Closed walks for free fermions on a hexagon

Each site has one fermion mode, and the number of particles is free. Enclose the lowest eigenvalue E₀ of
  (a) H = (−c₁†c₂ − c₁†c₆ − c₂†c₃ − c₃†c₄ − c₄†c₅ − c₅†c₆ + h.c.)
  (b) H = (−c₁†c₂ − c₁†c₆ − c₂†c₃ − c₃†c₄ − c₄†c₅ − c₅†c₆ + h.c.) + 2c₁†c₁ + 2c₂†c₂ + 2c₃†c₃ + 2c₄†c₄ + 2c₅†c₅ + 2c₆†c₆
  (c) H = (−c₁†c₂ − c₁†c₆ − c₂†c₃ − c₃†c₄ − c₄†c₅ − c₅†c₆ + h.c.) − c₁†c₁ − c₂†c₂ − c₃†c₃ − c₄†c₄ − c₅†c₅ − c₆†c₆
  (d) H = (−c₁†c₂ − c₁†c₆ − c₂†c₃ − c₃†c₄ − c₄†c₅ − c₅†c₆ + h.c.) + c₁†c₁ + c₂†c₂ + c₃†c₃ + c₄†c₄ + c₅†c₅ + c₆†c₆

Bounds, including intermediate ones, are rounded outwards (lower ones down, upper ones up). Percentages come from the rounded numbers as printed.

(a) Let T be the one-particle matrix. Filling its negative levels gives E₀ = (tr T − S)/2, with S = tr |T|. S is bounded through the traces of powers of T, which are sums over closed walks. Here tr T = 0. Applied to each site's unit vector, T, T² and T³ give
  site 1 (and 2, 3, 4, 5, 6, in another order): (0, −1, 0, 0, 0, −1), (2, 0, 1, 0, 1, 0), (0, −3, 0, −2, 0, −3)
Their squared norms add up to tr T² = 6·2 = 12, tr T⁴ = 6·6 = 36 and tr T⁶ = 6·22 = 132. By Hölder's inequality, √((tr T²)³/tr T⁴) ≤ S ≤ √(n tr T²) for n sites. That is √(12³/36) ≤ S ≤ √(6·12), or 6.9282 ≤ S ≤ 8.4853.

By the rows' sums of absolute values, every level has a size x between 0 and 2. Sum over the levels a polynomial that is nonnegative there, and whose only odd power is x:
  (x − 1)²(2 − x)(x + 4) = −x⁴ + 11x² − 18x + 8, so S ≤ (−36 + 11·12 + 8·6)/18 = 8
  x(x − 1)²(2 − x)(2x² + 8x + 9) = −2x⁶ + 13x⁴ − 29x² + 18x, so S ≥ (2·132 − 13·36 + 29·12)/18 = 8
Finally, E₀ = −S/2. The bounds meet, so E₀ = −4.

(b) Here tr T = 12. Applied to each site's unit vector, T, T² and T³ give
  site 1 (and 2, 3, 4, 5, 6): (2, −1, 0, 0, 0, −1), (6, −4, 1, 0, 1, −4), (20, −15, 6, −2, 6, −15)
So tr T² = 6·6 = 36, tr T⁴ = 6·70 = 420 and tr T⁶ = 6·926 = 5556. By Hölder's inequality, √(36³/420) ≤ S ≤ √(6·36), or 10.5397 ≤ S ≤ 14.6970.

Now x ≤ 4:
  (2x − 3)²(4 − x)(x + 7) = −4x⁴ + 139x² − 363x + 252, so S ≤ (−4·420 + 139·36 + 252·6)/363 = 1612/121 ≤ 13.3224
  (x² − 5x + 5)²(x² + 10x + 30) = x⁶ − 35x⁴ + 575x² − 1250x + 750, so S ≤ (5556 − 35·420 + 575·36 + 750·6)/1250 = 12.8448
  x(x − 3)²(4 − x)(5x² + 50x + 147) = −5x⁶ + 188x⁴ − 3051x² + 5292x, so S ≥ (5·5556 − 188·420 + 3051·36)/5292 = 4888/441 ≥ 11.0839
Finally, E₀ = (12 − S)/2.

Hence −0.4224 ≤ E₀ ≤ 0.4581, a gap of 16% of the upper bound's depth below the spectrum's mean (at 6). Numerically (uncertified) E₀ ≈ 0.0000, so the upper bound has 52% of the slack.

(c) Here tr T = −6. Applied to each site's unit vector, T, T² and T³ give
  site 1 (and 2, 3, 4, 5, 6): (−1, −1, 0, 0, 0, −1), (3, 2, 1, 0, 1, 2), (−7, −6, −3, −2, −3, −6)
So tr T² = 6·3 = 18, tr T⁴ = 6·19 = 114 and tr T⁶ = 6·143 = 858. By Hölder's inequality, √(18³/114) ≤ S ≤ √(6·18), or 7.1524 ≤ S ≤ 10.3924.

Now x ≤ 3:
  (x − 1)²(3 − x)(x + 5) = −x⁴ + 18x² − 32x + 15, so S ≤ (−114 + 18·18 + 15·6)/32 = 75/8 = 9.375
  (x² − 4x + 3)²(x² + 8x + 19) = x⁶ − 23x⁴ + 235x² − 384x + 171, so S ≤ (858 − 23·114 + 235·18 + 171·6)/384 = 291/32 ≤ 9.0938
  x(x − 2)²(3 − x)(7x² + 49x + 100) = −7x⁶ + 131x⁴ − 1012x² + 1200x, so S ≥ (7·858 − 131·114 + 1012·18)/1200 = 7.74
Finally, E₀ = (−6 − S)/2.

Hence −7.5469 ≤ E₀ ≤ −6.87, a gap of 17% of the upper bound's depth below the spectrum's mean (at −3). Numerically E₀ ≈ −7.0000, so the lower bound has 81% of the slack.

(d) Here tr T = 6. Applied to each site's unit vector, T, T² and T³ give
  site 1 (and 2, 3, 4, 5, 6): (1, −1, 0, 0, 0, −1), (3, −2, 1, 0, 1, −2), (7, −6, 3, −2, 3, −6)
So tr T² = 6·3 = 18, tr T⁴ = 6·19 = 114 and tr T⁶ = 6·143 = 858. By Hölder's inequality, √(18³/114) ≤ S ≤ √(6·18), or 7.1524 ≤ S ≤ 10.3924.

Now x ≤ 3:
  (x − 1)²(3 − x)(x + 5) = −x⁴ + 18x² − 32x + 15, so S ≤ (−114 + 18·18 + 15·6)/32 = 75/8 = 9.375
  (x² − 4x + 3)²(x² + 8x + 19) = x⁶ − 23x⁴ + 235x² − 384x + 171, so S ≤ (858 − 23·114 + 235·18 + 171·6)/384 = 291/32 ≤ 9.0938
  x(x − 2)²(3 − x)(7x² + 49x + 100) = −7x⁶ + 131x⁴ − 1012x² + 1200x, so S ≥ (7·858 − 131·114 + 1012·18)/1200 = 7.74
Finally, E₀ = (6 − S)/2.

Hence −1.5469 ≤ E₀ ≤ −0.87, a gap of 17% of the upper bound's depth below the spectrum's mean (at 3). Numerically E₀ ≈ −1.0000, so the lower bound has 81% of the slack.